Extending a lower bound as orbitals are added: 6 electrons in 5 orbitals of cyclopropanol with its C2–C4 bond stretched to 1.70 Å

Cyclopropanol (C₃H₆O, SMILES OC1CC1, with its heavy atoms numbered from the left), with its C2–C4 bond stretched from 1.49 to 1.70 Å. Bond lengths in Å: C4–H9 1.07. We keep 6 electrons in 5 localized RHF/cc-pVDZ orbitals, and freeze the other 26. Filled in the mean field: 1 = σ(C4–H9), 2 = p(O), 3 = σ(C2–C4). Empty: 4 = σ*(C2–C4), 5 = σ*(C4–H9).

Let a_p and b_p remove an up and a down electron from orbital p, and E_pq = a_p†a_q + b_p†b_q. Then H = Σ h_pq E_pq + ½ Σ (pq|rs) (E_pq E_rs − δ_qr E_ps) is defined by these rounded integrals, with h_pq = h_qp and (pq|rs) = (qp|rs) = (rs|pq). Any others are set to zero. That can drop small repulsion integrals, apart from their mean field, which we add to h. With that and the rounding, this H is only a model of the active space. Energies are in millihartree.
h11 = −2472, h22 = −2141, h33 = −2397, h44 = −1849, h55 = −1567, h12 = −15, h13 = −100, h14 = 68, h15 = −191, h23 = 47, h24 = 21, h25 = −3, h34 = 80, h35 = −25, h45 = 39
(11|11) = 703, (11|22) = 169, (11|33) = 386, (11|44) = 386, (11|55) = 643, (22|22) = 753, (22|33) = 271, (22|44) = 299, (22|55) = 171, (33|33) = 574, (33|44) = 543, (33|55) = 387, (44|44) = 560, (44|55) = 390, (55|55) = 643
(13|13) = 19, (14|14) = 21, (15|15) = 152, (23|23) = 4, (24|24) = 18, (34|34) = 148, (35|35) = 15, (45|45) = 19
(11|12) = −3, (11|13) = 10, (11|15) = 6, (11|23) = 18, (11|24) = −27, (11|25) = 7, (11|34) = −107, (11|35) = 18, (11|45) = −5, (22|12) = 2, (22|14) = −10, (22|15) = 20, (22|23) = −9, (22|24) = 74, (22|25) = −12, (22|34) = 57, (22|35) = −5, (22|45) = −5, (33|12) = 5, (33|13) = 21, (33|14) = −28, (33|15) = 80, (33|23) = 6, (33|24) = −32, (33|25) = 3, (33|34) = 2, (33|35) = 6, (33|45) = −9, (44|12) = 4, (44|13) = 13, (44|14) = −22, (44|15) = 86, (44|23) = 2, (44|24) = −29, (44|34) = 20, (44|45) = −3, (55|12) = −3, (55|13) = 6, (55|15) = −2, (55|23) = 17, (55|24) = −27, (55|25) = 6, (55|34) = −110, (55|35) = 13
(12|13) = 3, (12|14) = −3, (12|15) = 2, (12|35) = 2, (12|45) = −2, (13|14) = −18, (13|15) = 7, (13|23) = 2, (13|24) = −2, (13|25) = 2, (13|34) = −9, (13|35) = 13, (13|45) = −14, (14|15) = −5, (14|25) = −2, (14|34) = −3, (14|35) = −13, (14|45) = 17, (15|23) = 5, (15|24) = −8, (15|25) = −2, (15|34) = −39, (15|35) = −4, (15|45) = 7, (23|34) = −19, (23|35) = 2, (24|25) = −2, (24|34) = 6, (25|35) = 2, (25|45) = −2, (34|35) = −6, (34|45) = −4, (35|45) = −15

We have numbered the empty orbitals roughly in order of falling occupation, from a preliminary diagonalization of the whole active space. We begin with orbitals 1 to 4, dropping every term of H that has another, and then bring back orbital 5. H, E₀, the operators and the sums over orbitals always refer to the orbitals kept so far.

E₀ is the lowest energy of this finite-basis H for 6 electrons with total spin 0. ⟨H⟩ is linear in the moments γ_pq = ⟨E_pq⟩ and Γ(pq|rs) = ⟨E_pq E_rs⟩ − δ_qr γ_ps, the spin-free one- and two-electron reduced density matrices (RDMs). As H is real, we can take the state to be real, with γ_pq = γ_qp and Γ(pq|rs) = Γ(rs|pq) = Γ(qp|sr). Minimizing ⟨H⟩ over all values of the moments that meet a chosen set of necessary conditions is a semidefinite program, and gives a lower bound (the variational 2-RDM method, or bootstrap).

Our operators are the excitations E_pq, the triplet excitations M_pq = √6 b_p†a_q, the singlet pairs S_pq = b_q a_p + b_p a_q, the triplet pairs T_pq = √6 a_q a_p, the hole pairs S† and T†, and c_p = √2 a_p and c†. The square roots only clear fractions. Averaging a state over all directions of its spin leaves γ and Γ unchanged, so we always do so, for trial states too. Then γ and Γ determine the averages of our operators' products. Normal ordering gives
⟨E_pq†E_rs⟩ = δ_pr γ_qs + Γ(qp|rs)
⟨M_pq†M_rs⟩ = 3δ_pr γ_qs − Γ(qp|rs) − 2Γ(qs|rp)
⟨S_pq†S_rs⟩ = Γ(pr|qs) + Γ(ps|qr)
For holes, add 2δ_pq w_rs + 2δ_rs w_pq − δ_ps w_rq − δ_rq w_ps to each Γ(pq|rs), where w = δ − γ.

The N-representability conditions that we impose are:
- Sum rules, two for the number of electrons and one for the total spin: Σ γ_pp = 6, Σ_r Γ(pq|rr) = 5γ_pq and Σ_r Γ(pr|rq) = −γ_pq.
- Box bounds: 0 ≤ γ_pp ≤ 2, 0 ≤ Γ(pp|qq) ≤ 4, and any other γ is within ±1 and Γ within ±2.
- ⟨A†A⟩ ≥ 0 for each single operator A above.
- The square O†O has ⟨O†O⟩ ≥ 0 for every real combination O of the operators in a chosen basis, so that their moment matrix ⟨A†B⟩ is positive semidefinite. It has a block for each type of operator, and the constant 1 counts as type E. Complete blocks give the P (S, T), Q (S†, T†) and G (E, M) conditions. With only two holes, as at the start, Q alone would already be exact.

This H is small enough to diagonalize, so we do that first. To make a trial state, we take the main kets of the exact lowest state, and optimize and round their amplitudes. This trial state, which we don't normalize, gives an upper bound. In its kets, pq creates the singlet pair a_p†b_q† + a_q†b_p†, and pp creates a_p†b_p†.
ψ = 100|11 22 33⟩ − 13|11 22 44⟩ + |11 23 44⟩ − |11 33 44⟩ − |13 22 44⟩ − |22 33 44⟩
Its energy is U ≈ −8751.411, and its correlation energy, counted from its first ket, is 19.4. The orbitals hold 2.00, 2.00, 1.97 and 0.03 electrons. By the gap we mean U minus the lower bound, and by a gain or loss a rise or fall of the lower bound. We also solve with complete blocks beforehand, and use that bound and E₀ to judge our progress and decide when to stop.

We start with the operators that come nearest to annihilating ψ, those whose ⟨A†A⟩ in ψ is under 0.3 times its average over all states with this number and spin:
Block E: all but the constant, E11, E22, E33, E41, E42 and E43
Block M: all but M41, M42 and M43
Block S: S14, S24, S34, S44
Block S†: all but S44†
Block T: T14, T24, T34
Block c: c4
Block c†: all but c4†
The bound is then −9146.

At each step we look for single operators or small groups that would rule out the current minimizer, and shortlist them, mainly by cheap estimates that use ψ. We try each candidate by solving again, and keep the one that raises the bound most per operator. Those that we show or work through are picked afterwards: the winner, and a sample that favours large gains and violations. Choices are made before rounding, and ties or very near ties are broken arbitrarily. Gains, losses and computed bounds follow from the rounded gaps, so a very small gain or loss shows as zero. Moments, matrix entries, weights and other diagnostics are each rounded from unrounded values, so they can disagree in the last digits, or show as zero when small. Numbers are computed in floating point unless they are called proved. Proved bounds are rounded outwards, and the windows between them come from the printed numbers, as do percentages. By the minimizer we mean the optimal moments, taken near their analytic centre if they aren't unique.

The dual solution is a certificate: it writes ⟨H⟩ as the bound plus nonnegative terms, such as weighted squares. A term's slack is its value in ψ, so the slacks add up to the gap and show where the bound, or ψ, falls short. In a tight certificate, an operator's square can therefore have a large weight only if the operator nearly annihilates ψ. A certificate's split into squares isn't unique, so squares that we quote in different places can come from different splits.

Step 1. The gap is 395. We try 29 candidates, and show 9.
Terms with most slack, taking at most one from each block: 148(2 + Γ(34|34)) has 258.
(a) The minimizer has Γ(14|14) = −2 (−0.02 in ψ; coefficient 21 in ⟨H⟩, counting every term with this moment), γ11 = 2, γ44 = 0, Γ(11|44) = 0 and Γ(14|41) = 0. For O = M14 − 0.6 M41,
⟨O†O⟩ = [3γ44 − 2Γ(11|44) − Γ(14|41)] + 0.36[3γ11 − 2Γ(11|44) − Γ(14|41)] + 3.6Γ(14|14) = 0.00 + 2.16 − 7.20 = −5.04, against 2.1 in ψ.
Adding M41 would constrain Γ(14|14), Γ(14|34), Γ(11|24), Γ(14|22) and 2 more, whose box-bound terms have slack 42 + 12 + 1 + 1 + 1 = 57. It gains 58.
(b) The minimizer has Γ(14|34) = 2 (0.02 in ψ; coefficient −6 in ⟨H⟩) and Γ(24|34) = −2 (−0.02 in ψ; coefficient 12 in ⟨H⟩). For A = M14, B = M24 and C = M43,
⟨A†A⟩ = 3γ44 − 2Γ(11|44) − Γ(14|41) = 0
⟨A†B⟩ = −2Γ(12|44) − Γ(14|42) = 0, ⟨B†B⟩ = 3γ44 − 2Γ(22|44) − Γ(24|42) = 0
⟨A†C⟩ = −3Γ(14|34) = −6, ⟨B†C⟩ = −3Γ(24|34) = 6, ⟨C†C⟩ = 3γ33 − 2Γ(33|44) − Γ(34|43) = 6
So O = A − B + C has ⟨O†O⟩ = −18, against 5.7 in ψ.
Adding M43 would constrain Γ(34|34), Γ(24|34), Γ(14|34), Γ(14|33) and Γ(24|33), whose box-bound terms have slack 258 + 24 + 12 + 1 + 1 = 296. It gains 317.
(c) The minimizer has Γ(14|14) = −2 (−0.02 in ψ; coefficient 21 in ⟨H⟩) and Γ(14|34) = 2 (0.02 in ψ; coefficient −6 in ⟨H⟩). For A = S11†, B = S13† and C = S44†,
⟨A†A⟩ = 4 − 4γ11 + 2Γ(11|11) = 0
⟨A†B⟩ = −2γ13 + 2Γ(11|13) = 0, ⟨B†B⟩ = 2 − γ11 − γ33 + Γ(11|33) + Γ(13|31) = 0
⟨A†C⟩ = 2Γ(14|14) = −4, ⟨B†C⟩ = 2Γ(14|34) = 4, ⟨C†C⟩ = 4 − 4γ44 + 2Γ(44|44) = 4
So O = A − B + C has ⟨O†O⟩ = −12, against 3.8 in ψ.
Adding S44† would constrain Γ(34|34), Γ(14|14), Γ(24|24), Γ(24|34) and 3 more, whose box-bound terms have slack 258 + 42 + 36 + 24 + 13 = 373. It gains 395.
Gains from other candidates: E41 → 58; E43 → 304; S12 → 4; S13, S22 and S23 → 76; S33 → 274; c1 and c2 → 4.
We keep S44†, which puts a singlet pair into σ*(C2–C4). To see why S33† and S44† go together, note that S33†|11 22 44⟩ = S44†|11 22 33⟩. These kets have amplitudes −13 and 100 in ψ, so they cancel in S33† + 0.13 S44†. Its square averages to 0 in ψ, against 0.066 for S33† alone. The new certificate has S44† in the square of S33† + 0.14 S11† + 0.13 S44† + 0.12 S22† + …, with weight 281, and its cross terms with S44† supply all of the coefficient 148 of Γ(34|34) in ⟨H⟩.

With 1 operator added, the gap is 0.083. We stop here, and accept this gap against the 0.075 that complete blocks would leave. We try removing each operator in turn, and drop 18 that add little. We keep these, with a gap of 0.085:
Complete blocks: S†
Block E: E13, E14, E24, E31, E34, E44
Block M: all but M12, M21, M41, M42, M43 and M44

The sum-of-squares certificate for the conditions that we chose, rounded to rational numbers and verified in exact arithmetic, proves E₀ ≥ −8751.497.

With the trial state, we have proved −8751.497 ≤ E₀ ≤ −8751.411, a window of 0.086, or 0.44% of ψ's correlation energy. Our earlier diagonalization gave E₀ ≈ −8751.486, so the lower bound is off by 0.011 and the upper by 0.075.

Now bring back orbital 5, σ*(C4–H9). That can lower E₀, so the last lower bound need not hold.

As before, we first diagonalize H, solve with complete blocks, and make a trial state:
ψ = 500|11 22 33⟩ − 63|11 22 44⟩ − 42|22 33 55⟩ + 6|11 23 44⟩ − 6|13 22 45⟩ + 6|22 44 55⟩ − 5|11 33 44⟩ − 5|22 33 44⟩ − 4|13 22 44⟩ + 4|15 22 34⟩ − 3|11 22 55⟩ − 3|13 22 55⟩ + 2|11 22 45⟩ + 2|15 24 33⟩
Its energy is U ≈ −8766.793, and its correlation energy, counted from its first ket, is 35. The orbitals hold 1.98, 2.00, 1.97, 0.03 and 0.02 electrons.

With the basis that we have, the bound is −11545.

No operator in the basis acts on the new orbital yet. So for as long as box bounds account for over 30% of the gap, we try whole classes of operators that do, and keep the class that gains most per operator if it closes at least a fifth of the gap. The gap is 2778.
Terms with most slack: 152(2 + Γ(15|15)) has 279; 96(2 + Γ(15|44)) has 191.
The off-diagonal moments that lower the minimizer's energy most, relative to ψ, are Γ(15|44) = −2 (0.00 in ψ; coefficient 172 in ⟨H⟩), Γ(15|33) = −2 (0.00 in ψ; coefficient 160 in ⟨H⟩), Γ(15|15) = −2 (−0.17 in ψ; coefficient 152 in ⟨H⟩) and Γ(34|55) = 1.17 (0.00 in ψ; coefficient −220 in ⟨H⟩).
add | gain
E15, E25, E35, E45 | 832
E15, E25, E35, E45, E51, E52, E53, E54, E55 | 2066
E51, E52, E53, E54 | 762
M15, M25, M35, M45 | 1395
M15, M25, M35, M45, M51, M52, M53, M54, M55 | 2645
M51, M52, M53, M54 | 1453
S15, S25, S35, S45, S55 | 330
S15†, S25†, S35†, S45†, S55† | 2098
T15, T25, T35, T45 | 37
T15†, T25†, T35†, T45† | 24
We keep S15†, S25†, S35†, S45† and S55†.

The gap is 680.
Terms with most slack: 94(2 + Γ(12|25)) has 188; 52(2 − Γ(15|34)) has 101; 50(2 + Γ(13|45)) has 101.
Off the diagonal, the energy is lowered most by Γ(15|44) = −2 (0.00 in ψ; coefficient 172 in ⟨H⟩), Γ(15|43) = 1.97 (−0.01 in ψ; coefficient −78 in ⟨H⟩), Γ(15|34) = 2 (0.06 in ψ; coefficient −78 in ⟨H⟩) and Γ(34|55) = 0.39 (0.00 in ψ; coefficient −220 in ⟨H⟩).
add | gain
E15, E25, E35, E45 | 428
E15, E25, E35, E45, E51, E52, E53, E54, E55 | 627
E51, E52, E53, E54 | 403
M15, M25, M35, M45 | 485
M15, M25, M35, M45, M51, M52, M53, M54, M55 | 624
M51, M52, M53, M54 | 439
S15, S25, S35, S45, S55 | 38
T15, T25, T35, T45 | 8
T15†, T25†, T35†, T45† | 0
We keep M15, M25, M35 and M45.

The gap is 194.9.
Terms with most slack: 44(2 − Γ(15|34)) has 85; the square of S15† − 0.54 S33† − 0.54 S11† − 0.32 S44† + … with weight 77 has 34; 12(2 − Γ(15|24)) has 24.
Off the diagonal, the energy is lowered most by Γ(15|34) = 2 (0.06 in ψ; coefficient −78 in ⟨H⟩), Γ(15|44) = −0.64 (0.00 in ψ; coefficient 172 in ⟨H⟩), γ15 = 0.11 (0.00 in ψ; coefficient −382 in ⟨H⟩) and Γ(11|34) = 0.20 (0.00 in ψ; coefficient −214 in ⟨H⟩).
add | gain
E15, E25, E35, E45 | 22.7
E15, E25, E35, E45, E51, E52, E53, E54, E55 | 173.6
E51, E52, E53, E54 | 120.1
M51, M52, M53, M54 | 135.9
M51, M52, M53, M54, M55 | 139.3
S15, S25, S35, S45, S55 | 13.4
T15, T25, T35, T45 | 1.6
T15†, T25†, T35†, T45† | 0.0
We keep M51, M52, M53 and M54.

In tables, O combines the new operators, and perhaps some already in the basis, so that its square has a negative average at the minimizer.

Steps 1 to 8, showing only what we keep:
step | gap | add | O | ⟨O†O⟩ | in ψ | gain
1 | 59.0 | E51 | E34 − 0.4 E51 | −0.38 | 0.31 | 21.0
2 | 38.0 | E43 | E34 + 0.2 E43 − 0.2 E51 | −0.091 | 0.071 | 12.5
3 | 25.52 | E15 | E15 − 0.9 E34 − 0.3 E43 + 0.2 E51 | −0.20 | 0.068 | 7.90
4 | 17.62 | M44 | M44 + M45 | −4.7 | 0.05 | 4.89
5 | 12.73 | E23 | E23 − E24 | −0.077 | 0.0014 | 3.49
6 | 9.24 | E11, E33, E55 | E55 − 0.9 E44 + 0.7 E11 − 0.7 E33 | −0.036 | 0.0078 | 3.70
7 | 5.54 | M43 | M15 − M34 + 0.2 M43 − 0.1 M51 | −0.079 | 0.024 | 0.84
8 | 4.70 | E54 | E13 − 0.7 E54 | −0.020 | 0.015 | 1.05

Step 9. The gap is 3.65. We try 22 candidates.
Terms with most slack: the square of E13 − 0.67 E15 − 0.58 E54 − 0.17 E31 + … with weight 72 has 0.9; the square of S11† + 0.52 S22† + 0.47 S33† + 0.43 S23† + … with weight 95 has 0.5.
Off the diagonal, the energy is lowered most by Γ(11|34) = 0.015 (0.000 in ψ; coefficient −214 in ⟨H⟩), Γ(15|15) = −0.182 (−0.167 in ψ; coefficient 152 in ⟨H⟩) and Γ(14|33) = 0.033 (0.000 in ψ; coefficient −56 in ⟨H⟩).
As a check, we then solve for each operator not yet in block E, with these gains: the constant → 0.20; E12 → 0.13; E21 → 0.08; E22 → 0.20; E25 → 0.03; E32 → 0.07; E35 → 0.23; E41 → 0.09; E42 → 0.43; E45 → 0.39; E52 → 0.05; E53 → 0.10.
And for each not yet in block M: M12 → 0.02; M21 → 0.17; M41 → 0.04; M42 → 0.08; M55 → 0.00.
The best of these is also the best of our candidates. We keep E42, which moves an electron from p(O) to σ*(C2–C4).

Step 10. The gap is 3.22. We try 22 candidates, and show 9.
Slack in each block or other part of the certificate, leaving out any that rounds to zero: single operators 0.01, E 1.44, M 1.16, S† 0.61.
(a) The minimizer has Γ(14|53) = −0.009 (0.000 in ψ; coefficient −26 in ⟨H⟩). For A = E35 and B = E14,
⟨A†A⟩ = γ55 + Γ(35|53) = 0.0042
⟨A†B⟩ = Γ(14|53) = −0.0088, ⟨B†B⟩ = γ44 + Γ(14|41) = 0.006
So O = A + 0.9B has ⟨O†O⟩ = −0.0068, against 0.00091 in ψ.
Adding E35 gains 0.22.
(b) The minimizer has Γ(45|45) = −0.011 (0.003 in ψ; coefficient 19 in ⟨H⟩), Γ(13|45) = 0.021 (0.013 in ψ; coefficient −28 in ⟨H⟩), Γ(13|54) = 0.009 (0.001 in ψ; coefficient −28 in ⟨H⟩), γ33 = 1.965, γ44 = 0.037, γ55 = 0.019, Γ(13|31) = −1.950 and Γ(45|54) = −0.005. For O = E13 − 0.8 E45 − 0.8 E54,
⟨O†O⟩ = [γ33 + Γ(13|31)] + 0.64[γ55 + Γ(45|54)] + 0.64[γ44 + Γ(45|54)] − 1.6Γ(13|54) − 1.6Γ(13|45) + 1.28Γ(45|45) = 0.0150 + 0.0090 + 0.0205 − 0.0144 − 0.0336 − 0.0141 = −0.0176, against 0.030 in ψ.
Adding E45 gains 0.41.
(c) The minimizer has Γ(13|22) = 0.0091 (0.0059 in ψ; coefficient 0 in ⟨H⟩). For A = M21 and B = M23,
⟨A†A⟩ = 3γ11 − 2Γ(11|22) − Γ(12|21) = 0.0001
⟨A†B⟩ = 3γ13 − Γ(12|23) − 2Γ(13|22) = −0.0026, ⟨B†B⟩ = 3γ33 − 2Γ(22|33) − Γ(23|32) = 0.0020
So O = A + 0.7B has ⟨O†O⟩ = −0.0026, against 0.0019 in ψ.
Adding M21 gains 0.09.
Gains from other candidates: E25 → 0.02; M42 → 0.05; S11, S44 and S55 → 0.05; T15 and T34 → 0.07; T12† and T23† → 0.05; T15† and T34† → 0.07.
We keep E45, which moves an electron from σ*(C4–H9) to σ*(C2–C4). Since E45 takes an electron from the nearly empty σ*(C4–H9), it nearly annihilates ψ, and its square averages to only 0.016 there. The new certificate has E45 in the square of E45 − 0.68 E31 + 0.59 E44 − 0.59 E55 + …, with weight 39, and its cross terms with E45 supply 45 of the coefficient 78 of γ45 in ⟨H⟩.

Step 11. The gap is 2.805. We try 22 candidates, and show 9.
add | O | ⟨O†O⟩ | in ψ | gain
1 | E11 + E55 − 0.6 E45 + 0.5 E31 − 2 | −0.0016 | 0.0056 | 0.170
E25 | E25 + 0.9 E13 − 0.6 E54 − 0.3 E45 | −0.0050 | 0.014 | 0.036
E35 | E35 + 0.7 E13 − 0.7 E54 | −0.0054 | 0.012 | 0.266
M21 | M21 + 0.6 M23 + 0.2 M13 | −0.0027 | 0.0032 | 0.068
M42 | M34 − 0.7 M15 − 0.14 M43 + 0.08 M51 − 0.02 M42 | −0.0022 | 0.0015 | 0.081
S11, S34, S55 | S34 − S55 − 0.1 S11 | −0.034 | 0.0038 | 0.200
S34, S55 | S34 − 0.5 S55 | −0.0078 | 0.010 | 0.085
T12†, T15†, T34† | T15† − 0.9 T34† + 0.4 T12† | −0.013 | 0.0012 | 0.048
T15†, T34† | T15† − T34† | −0.011 | 0.0013 | 0.036
We keep E35, which moves an electron from σ*(C4–H9) to σ(C2–C4). Since E35 takes an electron from the nearly empty σ*(C4–H9), it nearly annihilates ψ, and its square averages to only 0.0005 there. The new certificate has E35 in the square of E35 − 0.82 E15 + 0.78 E13 − 0.61 E54 + …, with weight 23, and its cross terms with E35 supply −28 of the coefficient −30 of Γ(35|45) in ⟨H⟩.

Step 12. The gap is 2.539. We try 22 candidates, and show 10.
add | O | ⟨O†O⟩ | in ψ | gain
1 | E11 + E55 − 0.7 E45 − 0.5 E14 + 0.5 E31 − 2 | −0.00094 | 0.0066 | 0.161
E25 | E25 + 0.6 E55 + 0.5 E11 − 0.5 E33 − 0.5 E44 | −0.0037 | 0.0013 | 0.038
E41 | E14 + 0.9 E45 − 0.5 E31 + 0.2 E54 + 0.03 E41 | −0.00061 | 0.013 | 0.072
M41 | M11 − 0.5 M44 − 0.1 M14 − 0.05 M13 + 0.03 M31 + 0.01 M41 | −0.00015 | 0.0042 | 0.011
M42 | M15 − 0.9 M34 − 0.7 M24 + 0.15 M43 − 0.11 M51 + 0.03 M42 | −0.0033 | 0.0043 | 0.065
S11, S34, S55 | S55 − 0.8 S34 + 0.1 S11 | −0.010 | 0.0030 | 0.059
S33, S44, S55 | S44 + 0.5 S55 + 0.14 S33 | −0.010 | 0.014 | 0.086
T15, T24, T34 | T15 − 0.7 T34 − 0.1 T24 | −0.0041 | 0.0013 | 0.033
T15†, T34† | T34† − 0.9 T15† | −0.0064 | 0.0011 | 0.051
T23†, T24† | T23† + T24† | −0.0024 | 0 | 0.065
We keep the constant.

With 27 operators added, the gap is 2.378. We stop here to keep the program small. We try removing each operator in turn, and drop E23, M14, M31, M45, M52, M54 and S14†, which add little. The gap is then 2.519.

The sum-of-squares certificate for the conditions that we chose, rounded to rational numbers and verified in exact arithmetic, proves E₀ ≥ −8769.313. These are some of its main squares:
weight | operator | slack
368 | E15 − 0.14 E34 + 0.1 E44 − 0.1 + … | 0.13
302 | E55 + 0.97 E11 − 0.43 E34 − 1.9 + … | 0.32
162 | E34 − 0.28 E13 + 0.15 E31 + 0.22 + … | 0.24
131 | S11† + 0.14 S15† + 0.11 S33† + 0.09 S55† + … | 0.24
57 | M15 − 0.56 M22 − 0.29 M34 + 0.28 M11 + … | 0.07
The sum E11 + E55 counts the electrons in σ(C4–H9) and σ*(C4–H9) together, and that number fluctuates much less than its parts: its variance is 0.00076 in ψ, against 0.030 for E55 alone.

With the trial state, we have proved −8769.313 ≤ E₀ ≤ −8766.793, a window of 2.520, or 7.2% of ψ's correlation energy. Our earlier diagonalization gave E₀ ≈ −8766.943, so the lower bound is off by 2.370 and the upper by 0.150.

Here is a summary, with the gaps that complete blocks would leave, alone and with the T1 and T2 conditions (⟨O†O + OO†⟩ ≥ 0 for every cubic O):
orbitals | operators kept | gap | with P, Q and G | with T1 and T2 too
4 | 26 | 0.085 | 0.075 | 0.075
5 | 46 | 2.519 | 1.154 | 0.151